Two unequal rooms joined by two doors

The hard box 0 < x < 19, 0 < y < 8 has a thin hard wall at x = 10, open for 0 < y < 2 and 3 < y < 7. Bound the lowest levels of the continuum −∇².

Bounds, including those on the lowest level's shift, are rounded outwards (lower ones down, upper ones up). Gaps, percentages and the shift come from the printed numbers.

Without the wall, the first levels are 425π²/23104 = 0.1816 and 617π²/23104 = 0.2636. With the doors shut, the first is 41π²/1600 = 0.2529086. At energy E, the mode sin qy with q = mπ/8 has κ = √(q² − E), and with unit value at the wall and zero at both ends, its slope drops there by D = κ(coth 10κ + coth 9κ).

Weinstein's method lowers the levels by relaxing ψ = 0 on the wall to the single condition ∫gψ dy = 0. Take g = 6 on (2, 2.25), 4 on (2.25, 2.75), 12 on (2.75, 3), 8 on (7, 7.25) and 1 on (7.25, 8), so that G = ∫g sin qy dy = [6 cos(2q) − 2 cos(9q/4) + 8 cos(11q/4) − 12 cos(3q) + 8 cos(7q) − 7 cos(29q/4) − cos(8q)]/q. At E = 0.225:

m | κ | D | G | G²/D ≤
1 | 0.26606i | −0.7971 | 6.265 | −49.24
2 | 0.6260 | 1.252 | 4.160 | 13.83
3 | 1.0784 | 2.157 | 2.568 | 3.06
4 | 1.4975 | 2.995 | −6.934 | 16.06
5 | 1.9053 | 3.811 | −2.509 | 1.66
6 | 2.308 | 4.616 | −2.988 | 1.94
7 | 2.7077 | 5.415 | 5.187 | 4.97
8 | 3.1056 | 6.211 | 2.190 | 0.78
9 | 3.5023 | 7.005 | 1.017 | 0.15
10 | 3.898 | 7.796 | −2.082 | 0.56

The later terms add at most 5.94, for a total of at most −0.29. A negative total means that the constraint removes the one level below E, so λ₁ ≥ 0.225. From above, let ψ solve −∇²ψ = Eψ in each room. Across the doors it is piecewise linear, with 0 at the ends and 1 at 1, 1 at 1.5, 4 at 3.5, 6 at 5 and 3 at 6.5. Its transform is F = [sin(q) + 2 sin(3q/2) − 2 sin(2q) − 8 sin(3q) + 20/3 sin(7q/2) + 10/3 sin(5q) + 4 sin(13q/2) − 6 sin(7q)]/q². At E = 0.229:

m | κ | D | F | F²D ≤
1 | 0.273473i | −0.9726 | 14.480 | −203.9
2 | 0.6228 | 1.246 | −7.069 | 62.3
3 | 1.0765 | 2.153 | −2.814 | 17.1
4 | 1.496 | 2.992 | 4.947 | 73.3
5 | 1.9043 | 3.809 | 0.896 | 3.1
6 | 2.307 | 4.614 | 1.056 | 5.2
7 | 2.707 | 5.414 | −1.469 | 11.7
8 | 3.105 | 6.210 | −0.473 | 1.4
9 | 3.5017 | 7.003 | −0.118 | 0.1
10 | 3.8977 | 7.795 | 0.518 | 2.1

The later terms add at most 23.3, for a total of at most −4.3. This has the sign of ∫|∇ψ|² − Eψ², so λ₁ ≤ 0.229. With several functions of each kind the sums become matrices, whose negative eigenvalues count the levels. The first row below starts afresh, with a constant g on each piece of wall and a single hat function in each door, and later rows subdivide these, most finely near the wall's tips.

functions g, ψ | λ₁ | λ₂ | λ₃ | λ₄ | λ₁'s gap/shift | time
2, 2 | 0.222 to 0.235 | 0.2655 to 0.2672 | 0.451 to 0.480 | 0.5964 to 0.6019 | 49% | 0.2 s
7, 8 | 0.2251 to 0.2276 | 0.2657 to 0.2661 | 0.4567 to 0.4621 | 0.5975 to 0.5985 | 9.4% | 0.2 s
14, 17 | 0.22590 to 0.22648 | 0.2658 to 0.2660 | 0.4583 to 0.4596 | 0.5978 to 0.5981 | 2.2% | 0.3 s
31, 34 | 0.226132 to 0.226189 | 0.2658 to 0.2659 | 0.4587 to 0.4590 | 0.5978 to 0.5980 | 0.21% | 0.5 s

The shift of λ₁ from the shut room is 0.02671 to 0.02678, and the table divides by the first. That is 37% of what removing the wall would give, with 75% of it open.